The ⁵G terms of g¹⁴ with Coulomb repulsion on a sphere: a test of Hund's second rule by pair counting

14 electrons occupy the 18 states of one l = 4 shell, without spin–orbit coupling. With n_λ the number of pairs of orbital angular momentum λ,
H = 100 n₀ + 17 n₁ + 20 n₂ − 7 n₃ − n₄ − 17 n₅ − 6 n₆ − 18 n₇ + 20 n₈,
scaled and rounded from Coulomb repulsion on a sphere's surface, less its monopole part. Bound E, the lowest of the two ⁵G terms, and compare it with the term that Hund's rules pick.

Bounds are rounded outwards (lower ones down, upper ones up), and the distance to Hund's term up. Gaps and percentages come from the printed numbers.

Hund's term ⁵N occurs once and contains the determinant with m = 4, …, −4 up and m = 4, 3, 2, 1, 0 down. That has n₀ = 5/9, n₁ = 5, n₂ = 25/9, n₃ ≈ 12.17, n₄ = 5, n₅ ≈ 20.02, n₆ = 65/9, n₇ ≈ 28.81 and n₈ = 85/9, so, from the unrounded numbers, E(⁵N) ≈ −607.43.

Minimizing ⟨H⟩ over mean n_λ ≥ 0, under conditions that every state obeys, bounds E from below. Of the 91 pairs, spin 2 makes Y = n₁ + n₃ + n₅ + n₇ = S(S + 1)/2 + 3·14·12/8 = 66 triplets. L = 4 fixes X = 2 n₁ + 6 n₂ + 12 n₃ + 20 n₄ + 30 n₅ + 42 n₆ + 56 n₇ + 72 n₈ at 20 + 14·12·20 = 3380. So E ≥ −1285.5, at n₅ = 683/13, n₆ = 25 and n₇ = 175/13. The squares of the charge and spin multipoles of rank k ≤ 8 can't be negative: G_k = 14 + 2 Σ R_k n_λ ≥ 0 and G′_k = 42 + 2 (Σ_(λ odd) − 3 Σ_(λ even)) R_k n_λ ≥ 0, with the 6j symbol R_k = 9(−1)^λ{4 4 λ; 4 4 k}. The four holes form pairs too. In a channel of w = 2λ + 1 (singlet) or 3(2λ + 1) (triplet) states, reordering the operators counts h_λ = n_λ + w(1 − 2·14/18) ≥ 0 of them, so n₀ ≥ 5/9, n₁ ≥ 5, n₂ ≥ 25/9, n₃ ≥ 35/3, n₄ ≥ 5, n₅ ≥ 55/3, n₆ ≥ 65/9, n₇ ≥ 25 and n₈ ≥ 85/9. With v particles unpaired (the seniority), the quasi-spin Casimir gives n₀ = (14 − v)(6 − v)/36. Only v = 4 occurs here, so n₀ = 5/9.

Each step imposes the violated condition that raises the bound most. Only the closest runners-up are named, and bounds come from the unrounded minima.
1. G₂ = 14 + (1540 n₀ + 1309 n₁ + 883 n₂ + 334 n₃ − 230 n₄ − 665 n₅ − 791 n₆ − 392 n₇ + 784 n₈)/770 is −63.9 there. Imposing G₂ ≥ 0 gives E ≥ −875.0, at n₃ ≈ 23.20, n₄ ≈ 21.06, n₇ ≈ 42.80 and n₈ ≈ 3.94. In its place, n₈ ≥ 85/9 would give −1029.1, n₁ ≥ 5 would give −1120.9 and G′₆ (which was −35) would give −1123.8.
2. G₄ = 14 + (2002 n₀ + 1001 n₁ − 299 n₂ − 949 n₃ − 467 n₄ + 581 n₅ + 721 n₆ − 784 n₇ + 196 n₈)/1001 is −50.6 there. Imposing G₄ ≥ 0 gives E ≥ −689.7, at n₁ ≈ 12.80, n₃ ≈ 15.99, n₆ ≈ 24.05, n₇ ≈ 37.22 and n₈ ≈ 0.948. In its place, n₅ ≥ 55/3 would give −742.1, n₈ ≥ 85/9 would give −768.7 and G′₇ (which was −32) would give −795.5.
3. Imposing n₀ ≥ 5/9 gives E ≥ −655.4, at n₀ = 5/9, n₁ ≈ 12.31, n₃ = 524/33, n₆ ≈ 23.75, n₇ ≈ 37.81 and n₈ ≈ 0.698. In its place, n₅ ≥ 55/3 would give −667.9.
4. Imposing n₅ ≥ 55/3 gives E ≥ −633.6, at n₀ = 5/9, n₁ ≈ 2.10, n₃ = 270/11, n₅ = 55/3, n₆ ≈ 13.53, n₇ ≈ 21.02 and n₈ ≈ 10.91. In its place, n₈ ≥ 85/9 would give −636.8.
5. Imposing n₂ ≥ 25/9 gives E ≥ −629.2, at n₀ = 5/9, n₁ ≈ 2.79, n₂ = 25/9, n₃ ≈ 20.26, n₅ = 55/3, n₆ ≈ 12.47, n₇ ≈ 24.62 and n₈ ≈ 9.19. In its place, G₈ (which was −1.6) would give −631.8.
6. Imposing n₄ ≥ 5 gives E ≥ −628.1, at n₀ = 5/9, n₁ ≈ 5.120, n₂ = 25/9, n₃ = 767/55, n₄ = 5, n₅ = 55/3, n₆ ≈ 8.864, n₇ ≈ 28.601 and n₈ ≈ 7.802. In its place, n₁ ≥ 5 would give −628.2.
7. Imposing n₈ ≥ 85/9 gives E ≥ −624.7, at n₀ = 5/9, n₁ = 313/90, n₂ = 25/9, n₃ ≈ 15.34, n₄ = 5, n₅ ≈ 21.28, n₆ = 65/9, n₇ ≈ 25.90 and n₈ = 85/9. In its place, G₃ (which was −0.048) would give −628.1.
8. Imposing n₁ ≥ 5 gives E ≥ −616.4, at n₀ = 5/9, n₁ = 5, n₂ = 25/9, n₃ ≈ 7.62, n₄ = 110/9, n₅ = 677/27, n₇ ≈ 28.31 and n₈ = 85/9. In its place, G₇ (which was −2.0) would give −623.7.
9. Imposing n₆ ≥ 65/9 gives E ≥ −601.6, at n₀ = 5/9, n₁ = 5, n₂ = 25/9, n₃ ≈ 12.43, n₄ = 5, n₅ = 622/27, n₆ = 65/9, n₇ ≈ 25.53 and n₈ = 85/9. In its place, G₅ (which was −14) would give −603.0.
Now all 25 hold. The linear program's multipliers give a certificate, in which no term after the first is negative in this sector. Using Σ n_λ = 91,
H = −32483/54 + (4235/702) G₂ + (3304/39) h₀ + (413/39) h₂ + (58/3) h₈ + (197/13) h₁ + (80/39) h₆ − (148/13) (Y − 66) − (113/936) (X − 3380) ≥ −32483/54.

The best ⁵G vector in 8 determinants, with n_λ ≈ 0.56, 5.06, 2.78, 13.35, 5.00, 21.36, 7.22, 26.23, 9.44, gives E ≤ −590.9. Its excess of 10.7 over −601.6 comes from the certificate's terms (multiplier times value in the unrounded state), led by (4235/702)·1.60 for G₂ (90%) and (197/13)·0.0634 for h₁ (9%). The other 1% is rounding. The linear program (5 ms) leaves a gap of 64% of 16.6, that vector's distance to ⁵N. For O cubic in the fermion operators, O†O + OO† ≥ 0 has no three-body part. These T1 and T2 conditions (0.1 s) raise the bound to −596.4 (gap 33%).
So 11.0 ≤ E − E(⁵N) ≤ 16.6, with the lower bound from the run with T1 and T2, whose own certificate isn't printed. The ⁵G terms obey Hund's second rule, as is proved from step 9 on.

Lower and upper bounds on the lowest term of each of these types, measured from ⁵N:
term | how many | linear program | + T1, T2 | at most
⁵S | 1 | 9.8 | 14.5 | 49.6
⁵D | 2 | 7.5 | 13.2 | 20.5
⁵F | 1 | 6.8 | 12.3 | 39.9
⁵G | 2 | 5.8 | 11.0 | 16.6
⁵H | 1 | 4.6 | 9.4 | 34.2
⁵I | 2 | 3.2 | 7.6 | 23.4
⁵K | 1 | 1.5 | 5.6 | 12.6
⁵L | 1 | −0.5 | 3.3 | 24.6